Bounds on the charge dispersion of a superconducting island with Josephson energy −10 cos φ − 0.2 cos 2φ + 2.4 cos 3φ

A superconducting island has H = 4(n − g)² + V in units of its charging energy e²/2C, with V = −10 cos φ − 0.2 cos 2φ + 2.4 cos 3φ. The phase φ has period 2π, and n = −i d/dφ counts Cooper pairs, with no cut-off. The offset charge is g. V has local minima of −8.90 at φ ≈ ±0.665; a local minimum of 7.40 at φ = π; a local maximum of −7.80 at φ = 0; local maxima of 8.83 at φ ≈ ±2.43. Bound the charge dispersion, Δ, which is the ground energy at g = ½ minus that at g = 0.

Bounds, including derived ones, are rounded outwards (lower ones down, upper ones up). The relative width of Δ's interval comes from the printed numbers.

Gauging g away makes ψ periodic at g = 0 and antiperiodic at g = ½. Let E₀ be the lowest periodic level, and E₊ and E₋ the lowest even and odd antiperiodic ones, so that Δ = min(E₊, E₋) − E₀. In z = cos φ, V = 9.6z³ − 0.4z² − 17.2z + 0.2. Each of these states has the sign of a known function G, so μₜ = ∫zᵗ Gψ dφ are moments of a positive measure (Handy and Bessis). Write (H − E)Gh = GR, with primes for d/dz. Then ∫GRψ = 0 for h = zᵗ is their recursion, and their Hankel minors are nonnegative.
For E₀, with G = 1 and μ₀ = 1:
  R = (4z² − 4)h″ + 4zh′ + (9.6z³ − 0.4z² − 17.2z + 0.2 − E)h
  9.6μₜ₊₃ − 0.4μₜ₊₂ − 17.2μₜ₊₁ + [0.2(20t² + 1) − E]μₜ − 4t(t − 1)μₜ₋₂ = 0
  μ₃ = (−1 + 5E + 86μ₁ + 2μ₂)/48
  μ₄ = (−1 + 5E − 418μ₁ + 120Eμ₁ + 2066μ₂)/1152
  μ₅ = (22007 + 5165E + 88334μ₁ + 120Eμ₁ − 42526μ₂ + 2880Eμ₂)/27648
  μ₂μ₄ − μ₃² = (−1 + 10E − 25E² + 172μ₁ − 860Eμ₁ + 2μ₂ − 10Eμ₂ − 7396μ₁² − 1180μ₁μ₂ + 240Eμ₁μ₂ + 4128μ₂²)/2304 ≥ 0
For E₊, with G = cos(φ/2) and μ₀ = 1:
  R = (4z² − 4)h″ + (8z − 4)h′ + (9.6z³ − 0.4z² − 17.2z + 1.2 − E)h
  9.6μₜ₊₃ − 0.4μₜ₊₂ − 17.2μₜ₊₁ + [0.4(10t² + 10t + 3) − E]μₜ − 4tμₜ₋₁ − 4t(t − 1)μₜ₋₂ = 0
  μ₃ = (−6 + 5E + 86μ₁ + 2μ₂)/48
  μ₄ = (474 + 5E − 1018μ₁ + 120Eμ₁ + 2066μ₂)/1152
  μ₅ = (17322 + 5165E + 110774μ₁ + 120Eμ₁ − 68446μ₂ + 2880Eμ₂)/27648
  μ₂μ₄ − μ₃² = (−36 + 60E − 25E² + 1032μ₁ − 860Eμ₁ + 972μ₂ − 10Eμ₂ − 7396μ₁² − 2380μ₁μ₂ + 240Eμ₁μ₂ + 4128μ₂²)/2304 ≥ 0
For E₋, with G = sin(φ/2) and μ₀ = 1:
  R = (4z² − 4)h″ + (8z + 4)h′ + (9.6z³ − 0.4z² − 17.2z + 1.2 − E)h
  9.6μₜ₊₃ − 0.4μₜ₊₂ − 17.2μₜ₊₁ + [0.4(10t² + 10t + 3) − E]μₜ + 4tμₜ₋₁ − 4t(t − 1)μₜ₋₂ = 0
  μ₃ = (−6 + 5E + 86μ₁ + 2μ₂)/48
  μ₄ = (−486 + 5E − 1018μ₁ + 120Eμ₁ + 2066μ₂)/1152
  μ₅ = (16362 + 5165E + 64694μ₁ + 120Eμ₁ − 68446μ₂ + 2880Eμ₂)/27648
  μ₂μ₄ − μ₃² = (−36 + 60E − 25E² + 1032μ₁ − 860Eμ₁ − 948μ₂ − 10Eμ₂ − 7396μ₁² − 2380μ₁μ₂ + 240Eμ₁μ₂ + 4128μ₂²)/2304 ≥ 0

An h with R > 0 contradicts this, and so excludes E. For G = 1 and E = −5.686,
  h = z⁷ + 0.3z⁶ − 6.7z⁵ − 17z⁴ − 5.8z³ + 54.57z² + 114.8z + 74.2
  h′ = 7z⁶ + 1.8z⁵ − 33.5z⁴ − 68z³ − 17.4z² + 109.14z + 114.8
  h″ = 42z⁵ + 9z⁴ − 134z³ − 204z² − 34.8z + 109.14
  R = 9.6z¹⁰ + 2.48z⁹ − 81.64z⁸ + 36.206z⁷ + 111.3258z⁶ − 58.8442z⁵ − 44.05z⁴ + 20.8572z³ + 6.07902z² − 2.1272z + 0.1812
R is positive for −1 < z < 1, with minimum 0.039 at z ≈ 0.126. As h > 0 too, the local energy E + R/h exceeds E, and E₀ > −5.686 (Barta).
For G = 1 and E = −5.68,
  h = −z⁷ − 0.3z⁶ + 7z⁵ + 18z⁴ + 6.1z³ − 57.7z² − 121.8z − 78.47
  h′ = −7z⁶ − 1.8z⁵ + 35z⁴ + 72z³ + 18.3z² − 115.4z − 121.8
  h″ = −42z⁵ − 9z⁴ + 140z³ + 216z² + 36.6z − 115.4
  R = −9.6z¹⁰ − 2.48z⁹ + 84.52z⁸ − 26.72z⁷ − 114.004z⁶ + 43.2z⁵ + 42.72z⁴ − 16.684z³ − 0.128z² − 0.1z + 0.1964
R is positive for −1 < z < 1, with minimum 0.072 at z ≈ 0.298. Here h < 0, so the local energy E + R/h is below E, and E₀ < −5.68.
For G = cos(φ/2) and E = −5.675,
  h = z⁷ + 4z⁶ − 10z⁵ − 40z⁴ − 43.5z³ + 88.2z² + 291.7z + 272.43
  h′ = 7z⁶ + 24z⁵ − 50z⁴ − 160z³ − 130.5z² + 176.4z + 291.7
  h″ = 42z⁵ + 120z⁴ − 200z³ − 480z² − 261z + 176.4
  R = 9.6z¹⁰ + 38z⁹ − 114.8z⁸ − 217.925z⁷ + 441.9z⁶ + 19.37z⁵ − 241.76z⁴ + 34.5455z³ + 38.963z² − 8.3585z + 0.55625
R is positive for −1 < z < 1, with minimum 0.047 at z ≈ 0.672. Also h > 0, so E₊ > −5.675.
For G = cos(φ/2) and E = −5.669,
  h = −z⁷ − 2z⁶ + 6z⁵ + 27z⁴ + 28z³ − 57.6z² − 192.6z − 178.9
  h′ = −7z⁶ − 12z⁵ + 30z⁴ + 108z³ + 84z² − 115.2z − 192.6
  h″ = −42z⁵ − 60z⁴ + 120z³ + 324z² + 168z − 115.2
  R = −9.6z¹⁰ − 18.8z⁹ + 75.6z⁸ + 60.331z⁷ − 166.938z⁶ − 51.346z⁵ + 157.943z⁴ − 25.348z³ − 25.7744z² + 2.1106z + 2.3359
R is positive for −1 < z < 1, with minimum 0.15 at z ≈ 0.516. Here h < 0, so the local energy E + R/h is below E, and E₊ < −5.669.
Together these prove 0.005 < E₊ − E₀ < 0.017. The table has the best bounds found as more moments are used, each with an exactly checked h. Diagonalization guides the search for E.

moments up to | E₀ | E₊ | E₋ | Δ | seconds
z⁴ | [−7.4, 0.3] | [−7.2, −4.4] | [−3.2, 8.6] | ≤ 3 | 0.08
z⁶ | [−6.4, −4.7] | [−5.95, −5.1] | [0.3, 2.9] | ≤ 1.3 | 0.08
z⁸ | [−5.709, −5.658] | [−5.696, −5.652] | [1.124, 1.160] | ≤ 0.057 | 0.1
z¹⁰ | [−5.6850, −5.6817] | [−5.67230, −5.67187] | [1.1394, 1.1464] | [0.00940, 0.01313] | 0.1
z¹² | [−5.68340, −5.68325] | [−5.672070, −5.672017] | [1.14315, 1.14331] | [0.011180, 0.011383] | 0.2
z¹⁶ | [−5.68332443, −5.68332438] | [−5.67204594, −5.67204592] | [1.14322411, 1.14322418] | [0.01127844, 0.01127851] | 0.2

The last interval for Δ has a width of 6.2×10⁻⁶ times its midpoint. At g = ½ the ground state is even about φ = 0 in this gauge, and the first excitation energy lies in [6.81527003, 6.81527012].

The same method gives Δ as the capacitance is scaled, with V and the unit of energy kept.

factor | Δ
0.5 | [0.15767, 0.15781]
1 | [0.01127844, 0.01127851]
2 | [0.000310352, 0.000310441]
3 | [0.00002148891, 0.00002148948]